Error bounds on the occupation of 13a′ in methyl isocyanate

Methyl isocyanate, C₂H₃NO, has the SMILES CN=C=O, whose order numbers its heavy atoms. The conformer taken has these (x, y, z) in Å and their images under x → −x: C1 (0, 0.03, 0.91), N2 (0, −0.50, −0.43), C3 (0, −0.12, −1.57), O4 (0, 0.12, −2.73), H on C1 (−0.89, 0.64, 1.10), H on C1 (0, −0.80, 1.62). Ĥ is the Coulomb Hamiltonian of 8 electrons (22 more are frozen) in 8 orbitals: 2a″² 11a′² 12a′² 3a″² of Hartree–Fock (RHF) in cc-pVDZ, and the span of their 4 most occupied MP2 natural virtuals. Its rounded integrals define a finite-basis problem, not the continuum one. Energies are in mEh, with totals counted from E(RHF) = −206.806 Eh. The Fock levels are 2a″ −590 (32% on O4), 11a′ −581 (32% on O4), 12a′ −433 (54% on N2), 3a″ −415 (52% on N2), 13a′ 349 (59% on C3), 4a″ 374 (56% on C3), 5a″ 676 (49% on H) and 14a′ 706. Percentages are uncertified weights of orbitals on atoms (all H together) and, below, of vectors in excitations i → a of the RHF determinant (only the largest are listed).

ψ is the lowest of 900 ¹A′ states (in Cs), and A is the occupation of 13a′, the number of electrons in that orbital. Operators are projected on these states. Enclose ⟨A⟩ in ψ from the means E, a and standard deviations σ, Δ of Ĥ, A in trial states φ: configuration interaction truncated by excitation rank. A sharp floor under the second level may be used. Bounds are rounded outwards. Widths are taken from the printed bounds; other table entries, intermediate steps and diagnostics use unrounded values.

As an exception, ratios quoted in the text come from the printed numbers. Bounds on sin θ are rounded up, and the worst-case cos θ down.

The one-electron matrix of A has the rounded eigenvalues 0 (×7), 1. Filling the unrounded ones from either end with 4 pairs gives A₋ = 0 ≤ A ≤ A₊ = 2. The determinant is an eigenstate of A, with Δ = 0, and its σ² = 314² is 28% 12a′ 3a″ → 13a′ 4a″, 12% 3a″² → 4a″² and 10% 12a′² → 13a′². The second ¹A′ level (49% 12a′ → 13a′), rounded down, is β = 369. A verified Cholesky factorization of Ĥ − β plus a rank-one term proves that only ψ lies below it (this step needs the whole matrix, and is not timed below).

Write ψ = φ cos θ + χ sin θ, with χ ⊥ φ. Any admixture of levels above β adds to the spread of φ's energy, so (Temple, Eckart) tan θ ≤ σ/(β − E), which for CISD is 83.77/(369 + 61.5): at worst, sin θ = 0.1911 and cos θ = 0.9815. If B ⪰ 0 has mean b in φ, Cauchy–Schwarz gives ⟨B⟩ ≥ ⟨ψ|B|φ⟩²/b ≥ (b cos θ − Δ sin θ)²/b for a positive bracket (Weinhold). Here a = 0.034 and Δ = 0.2222. For B = A the bracket is 0.034×0.9815 − 0.2222×0.1911 = −0.009, which adds nothing to A₋. For B = 2 − A the bracket is 1.966×0.9815 − 0.2222×0.1911 = 1.887, so ⟨A⟩ ≤ 2 − 1.887²/1.966 ≈ 0.19.

The same steps for each trial state, with the milliseconds taken to find it, give:
φ | dimension | ms | E | σ | a | Δ | sin θ ≤ | lower | upper
RHF | 1 | <0.1 | 0.0 | 314 | 0.000 | 0 | 0.649 | A₋ | 0.85
CISD | 81 | 0.6 | −61.5 | 83.8 | 0.034 | 0.222 | 0.192 | A₋ | 0.19
CISDT | 289 | 4 | −62.5 | 67.5 | 0.036 | 0.228 | 0.155 | A₋ | 0.16
CISDTQ | 611 | 26 | −64.1 | 9.67 | 0.039 | 0.237 | 0.0224 | 0.028 | 0.051
CISDTQ5 | 819 | 65 | −64.1 | 7.01 | 0.039 | 0.237 | 0.0162 | 0.031 | 0.047
CISDTQ56 | 891 | 86 | −64.1 | 0.624 | 0.0386 | 0.237 | 0.00145 | 0.0379 | 0.0394

The width at CISDTQ56 is 3.9% of 0.0386, the distance from RHF's 0 to the uncertified true 0.0386.

Diagonalization (uncertified) gives E₀ = −64.13 and ⟨A⟩ = 0.03861, and locates the slack. For some of the trial states, the table compares the bound on sin θ that an exact E₀ would allow with the true value, and then shows what the error χ is made of and how much it changes ⟨A⟩:
φ | E − E₀ | Eckart's √((E − E₀)/(β − E₀)) | true sin θ | χ | cosine of χ and (A − a)φ | linear term, sin 2θ ⟨χ, Aφ⟩ | ⟨A⟩ − a
CISD | 2.7 | 0.079 | 0.034 | 56% quadruples | 0.19 | 0.0029 | 0.0046
CISDT | 1.7 | 0.063 | 0.026 | 94% quadruples | 0.14 | 0.0017 | 0.0027
CISDTQ | 0.022 | 0.0072 | 0.0024 | 49% 5-fold excitations | 0.036 | 4.1×10⁻⁵ | 5.0×10⁻⁵
CISDTQ5 | 0.011 | 0.0052 | 0.0017 | 98% 6-fold excitations | 0.026 | 2.0×10⁻⁵ | 2.5×10⁻⁵
CISDTQ56 | 7.0×10⁻⁵ | 0.00041 | 0.00011 | 78% 7-fold excitations | 0.0026 | 1.4×10⁻⁷ | 1.6×10⁻⁷

At CISDT, the bound on sin θ is 6.0 times the truth: it allows for an error only 433 above E₀, while the root-mean-square excitation is 2590. For CISDT, (A − a)φ is 95% doubles and χ mainly quadruples, and taking the two as parallel overstates the linear term 7.1-fold.

With CISDTQ56's sin θ ≤ 0.00145, other observables are bounded too:
observable | range | RHF | a | Δ | lower | upper
number of promoted electrons, the total occupation of the orbitals that RHF leaves empty | [0, 8] | 0 | 0.0878 | 0.416 | 0.0865 | 0.0890
spatial extent, Σr² over the 8 active electrons, about the centre of nuclear charge (in a₀²) | [55.8, 136.2] | 98.433 | 97.922 | 10.6 | 97.891 | 97.953

Varying C3–O4 (moving its two sides rigidly), with new orbitals, CISDTQ56 gives:
C3–O4 | β − E | σ | sin θ ≤ | range | a | Δ | lower | upper
1.00 Å | 511 | 0.762 | 0.00150 | [0, 2] | 0.0265 | 0.193 | 0.0259 | 0.0271
1.18 Å | 433 | 0.624 | 0.00145 | [0, 2] | 0.0386 | 0.237 | 0.0379 | 0.0394
1.40 Å | 349 | 0.771 | 0.00221 | [0, 2] | 0.0492 | 0.262 | 0.0480 | 0.0505
1.60 Å | 365 | 0.916 | 0.00251 | [0, 2] | 0.0373 | 0.227 | 0.0361 | 0.0385
1.90 Å | 441 | 1.05 | 0.00239 | [0, 2] | 0.0268 | 0.195 | 0.0258 | 0.0277

So ⟨A⟩ is higher at 1.40 Å than at any other value shown.